Order of two Bloch levels at M in a hexagonal lattice with space group P6₃

A particle in the infinite continuum has H = −∇² + V, with

V = 0.1 C₁ + 0.1 C₂ − 0.05 C₃
C₁ = [sin x − sin y − sin(x − y)] sin z
C₂ = [sin x − sin y − sin(x − y)] cos z
C₃ = [sin(2x − y) − sin(x − 2y) − sin(x + y)] cos z

The coordinates are the phases bᵢ·r of the cell's reciprocal basis, so ∇² = ∂x² + ∂x∂y + ∂y² + 0.5∂z², with energies in units of ħ²b₁²/2m. Reciprocal vectors G = (h, j, l) have integer entries, and |G|² = h² + hj + j² + 0.5l².

At Bloch vector k = (1/2, 0, 0), sector A is odd under (x, y, z) → (−x, −y, z + π). Sector B is even under (−x, −y, z + π). Bound their lowest levels, E_A and E_B, and Δ = E_B − E_A.

Bounds are rounded outwards (lower ones down, upper ones up), and each term in a sum's upper bound is rounded up. Percentages, and bounds on Δ for this V, come from the printed numbers.

Term by term V ≥ −(0.1×3 + 0.1×3 + 0.05×3) = −0.75, and subdividing the cell proves V ≥ v = −0.368.

Sector A has symmetrized waves of kinetic energy 0.25, 0.75, 0.75, …, of which 15 are needed.

function | kinetic energy t | mean square
f₁ = sin(x/2) | 0.25 | 1/2
f₂ = cos(x/2) cos z | 0.75 | 1/4
f₃ = cos(x/2) sin z | 0.75 | 1/4
f₄ = cos(x/2 − y) cos z | 1.25 | 1/4
f₅ = cos(x/2 − y) sin z | 1.25 | 1/4
f₆ = cos(3x/2 − y) cos z | 2.25 | 1/4
f₇ = cos(3x/2 − y) sin z | 2.25 | 1/4
f₈ = cos(x/2 + y) cos z | 2.25 | 1/4
f₉ = cos(x/2 + y) sin z | 2.25 | 1/4
f₁₀ = cos(3x/2) cos z | 2.75 | 1/4
f₁₁ = cos(3x/2) sin z | 2.75 | 1/4
f₁₂ = cos(3x/2 − 2y) cos z | 3.75 | 1/4
f₁₃ = cos(x/2 − 2y) cos z | 3.75 | 1/4
f₁₄ = cos(5x/2 − y) cos z | 5.25 | 1/4
f₁₅ = cos(3x/2 + y) cos z | 5.25 | 1/4

C₁f₁ = (1/2) f₃ − f₅ + (1/2) f₇ + (1/2) f₉ − (1/2) f₁₁
C₂f₁ = (1/2) f₂ − f₄ + (1/2) f₆ + (1/2) f₈ − (1/2) f₁₀
C₃f₁ = (1/2) f₆ − (1/2) f₈ + (1/2) f₁₂ − (1/2) f₁₃ − (1/2) f₁₄ + (1/2) f₁₅
Vf₁ = 0.05 f₂ + 0.05 f₃ − 0.1 f₄ − 0.1 f₅ + 0.025 f₆ + 0.05 f₇ + 0.075 f₈ + 0.05 f₉ − 0.05 f₁₀ − 0.05 f₁₁ − 0.025 f₁₂ + 0.025 f₁₃ + 0.025 f₁₄ − 0.025 f₁₅

So f₁ has energy θ = 0.25, and squared couplings (after normalization) w₂ = 0.05²/2 = 0.00125, w₃ = 0.05²/2 = 0.00125, w₄ = 0.1²/2 = 0.005, w₅ = 0.1²/2 = 0.005, w₆ = 0.025²/2 = 0.0003125, w₇ = 0.05²/2 = 0.00125, w₈ = 0.075²/2 = 0.0028125, w₉ = 0.05²/2 = 0.00125, w₁₀ = 0.05²/2 = 0.00125, w₁₁ = 0.05²/2 = 0.00125, w₁₂ = 0.025²/2 = 0.0003125, w₁₃ = 0.025²/2 = 0.0003125, w₁₄ = 0.025²/2 = 0.0003125 and w₁₅ = 0.025²/2 = 0.0003125. Orthogonal to f₁, H ≥ t + v ≥ 0.75 − 0.368 = 0.382. By the Schur complement, any E below 0.382 with Σ w/(t + v − E) ≤ θ − E is a lower bound. At E = 0.215 the sum is 0.0025/0.167 + 0.01/0.667 + 0.005625/1.667 + 0.0025/2.167 + 0.000625/3.167 + 0.000625/4.667 ≤ 0.0150 + 0.0150 + 0.0034 + 0.0012 + 0.0002 + 0.0002 = 0.0350, and θ − E = 0.035, so E_A ≥ 0.215. Temple's inequality, with variance Σw = 0.021875 and the second level at least 0.382, gives 0.25 − 0.021875/0.132 ≥ 0.084. V averages 0 in f₄, so f₁ + u f₄ has energy (0.25 − 0.1 u + 0.625 u²)/(1 + 0.5 u²), and u = 0.1 gives E_A ≤ 0.246.

Sector B starts at t = 0.25, 0.75, 0.75, …, of which 13 are needed.

function | t | mean square
g₁ = cos(x/2) | 0.25 | 1/2
g₂ = sin(x/2) sin z | 0.75 | 1/4
g₃ = sin(x/2) cos z | 0.75 | 1/4
g₄ = sin(3x/2 − y) sin z | 2.25 | 1/4
g₅ = sin(3x/2 − y) cos z | 2.25 | 1/4
g₆ = sin(x/2 + y) sin z | 2.25 | 1/4
g₇ = sin(x/2 + y) cos z | 2.25 | 1/4
g₈ = sin(3x/2) sin z | 2.75 | 1/4
g₉ = sin(3x/2) cos z | 2.75 | 1/4
g₁₀ = sin(3x/2 − 2y) cos z | 3.75 | 1/4
g₁₁ = sin(x/2 − 2y) cos z | 3.75 | 1/4
g₁₂ = sin(5x/2 − y) cos z | 5.25 | 1/4
g₁₃ = sin(3x/2 + y) cos z | 5.25 | 1/4

C₁g₁ = (1/2) g₂ − (1/2) g₄ − (1/2) g₆ + (1/2) g₈
C₂g₁ = (1/2) g₃ − (1/2) g₅ − (1/2) g₇ + (1/2) g₉
C₃g₁ = (1/2) g₅ − (1/2) g₇ − (1/2) g₁₀ − (1/2) g₁₁ + (1/2) g₁₂ − (1/2) g₁₃
Vg₁ = 0.05 g₂ + 0.05 g₃ − 0.05 g₄ − 0.075 g₅ − 0.05 g₆ − 0.025 g₇ + 0.05 g₈ + 0.05 g₉ + 0.025 g₁₀ + 0.025 g₁₁ − 0.025 g₁₂ + 0.025 g₁₃

Here θ = 0.25, and w₂ = 0.05²/2 = 0.00125, w₃ = 0.05²/2 = 0.00125, w₄ = 0.05²/2 = 0.00125, w₅ = 0.075²/2 = 0.0028125, w₆ = 0.05²/2 = 0.00125, w₇ = 0.025²/2 = 0.0003125, w₈ = 0.05²/2 = 0.00125, w₉ = 0.05²/2 = 0.00125, w₁₀ = 0.025²/2 = 0.0003125, w₁₁ = 0.025²/2 = 0.0003125, w₁₂ = 0.025²/2 = 0.0003125 and w₁₃ = 0.025²/2 = 0.0003125. E must stay below 0.75 − 0.368 = 0.382. At E = 0.228 the sum is 0.0025/0.154 + 0.005625/1.654 + 0.0025/2.154 + 0.000625/3.154 + 0.000625/4.654 ≤ 0.0163 + 0.0035 + 0.0012 + 0.0002 + 0.0002 = 0.0214, and θ − E = 0.022, so E_B ≥ 0.228. Temple's inequality, with variance Σw = 0.011875, gives 0.25 − 0.011875/0.132 ≥ 0.160. V averages 0 in g₂, so g₁ + u g₂ has energy (0.25 + 0.05 u + 0.375 u²)/(1 + 0.5 u²), and u = −0.1 gives E_B ≤ 0.248.

So far −0.018 ≤ Δ ≤ 0.033, which leaves the order open. Now let P project on a sector's n functions of least kinetic energy, listed above or not. Ritz's upper bound ignores the rest. Schur's lower bound keeps the couplings to them, but lowers V to −0.368 among them. Aronszajn's lowers W = V + 0.368 ≥ 0 to WP(PWP)⁻¹PW, and also bounds the second level, which Temple's inequality needs.

sector | n | Ritz (upper) | Schur | Aronszajn | Temple | (upper − best lower)/splitting | time
A | 1 | 0.250 | 0.215 | 0.217 | 0.084 | 345% | 4 ms
A | 4 | 0.246 | 0.225 | 0.226 | 0.206 | 209% | 4 ms
A | 15 | 0.2324 | 0.2307 | 0.2308 | 0.2245 | 17% | 5 ms
A | 35 | 0.23112 | 0.23097 | 0.23097 | 0.22978 | 1.6% | 10 ms
A | 77 | 0.23098090 | 0.23098028 | 0.23098028 | 0.23097058 | 0.0065% | 21 ms
A | 170 | 0.23098032 | 0.23098031 | 0.23098031 | 0.23098024 | 0.00010% | 78 ms
B | 1 | 0.250 | 0.228 | 0.229 | 0.160 | 219% | 5 ms
B | 4 | 0.2449 | 0.2397 | 0.2398 | 0.2205 | 53% | 6 ms
B | 15 | 0.2419 | 0.2403 | 0.2403 | 0.2323 | 17% | 6 ms
B | 35 | 0.24069 | 0.24054 | 0.24054 | 0.23909 | 1.6% | 13 ms
B | 77 | 0.24055607 | 0.24055577 | 0.24055577 | 0.24054940 | 0.0031% | 26 ms
B | 170 | 0.24055579 | 0.24055578 | 0.24055578 | 0.24055570 | 0.00010% | 0.1 s

Hence 0.00957546 ≤ Δ ≤ 0.00957548, and A is lower. Among all the levels at this k (uncertified), E_A is band 1 and E_B is band 2.

First-order perturbation theory gives Δ = 0, missing the splitting. Second order gives 0.25 − 0.0025/0.5 − 0.01/1 − 0.005625/2 − 0.0025/2.5 − 0.000625/3.5 − 0.000625/5 ≈ 0.230884 for A, which is provably too low, by about 1.0% of |Δ|. For B it gives 0.25 − 0.0025/0.5 − 0.005625/2 − 0.0025/2.5 − 0.000625/3.5 − 0.000625/5 ≈ 0.240884, which is provably too high, by about 3.4% of |Δ|.

With λV in place of V, the two unrounded second-order sums predict Δ ≈ 0.01 λ².

λ | predicted | certified Δ
−1 | 0.0100 | [0.00957, 0.00958]
0.25 | 0.000625 | [0.000623, 0.000624]
0.5 | 0.00250 | [0.00247, 0.00248]
1 | 0.0100 | [0.00957, 0.00958]
2 | 0.0400 | [0.0330, 0.0331]
4 | 0.160 | [0.0612, 0.0613]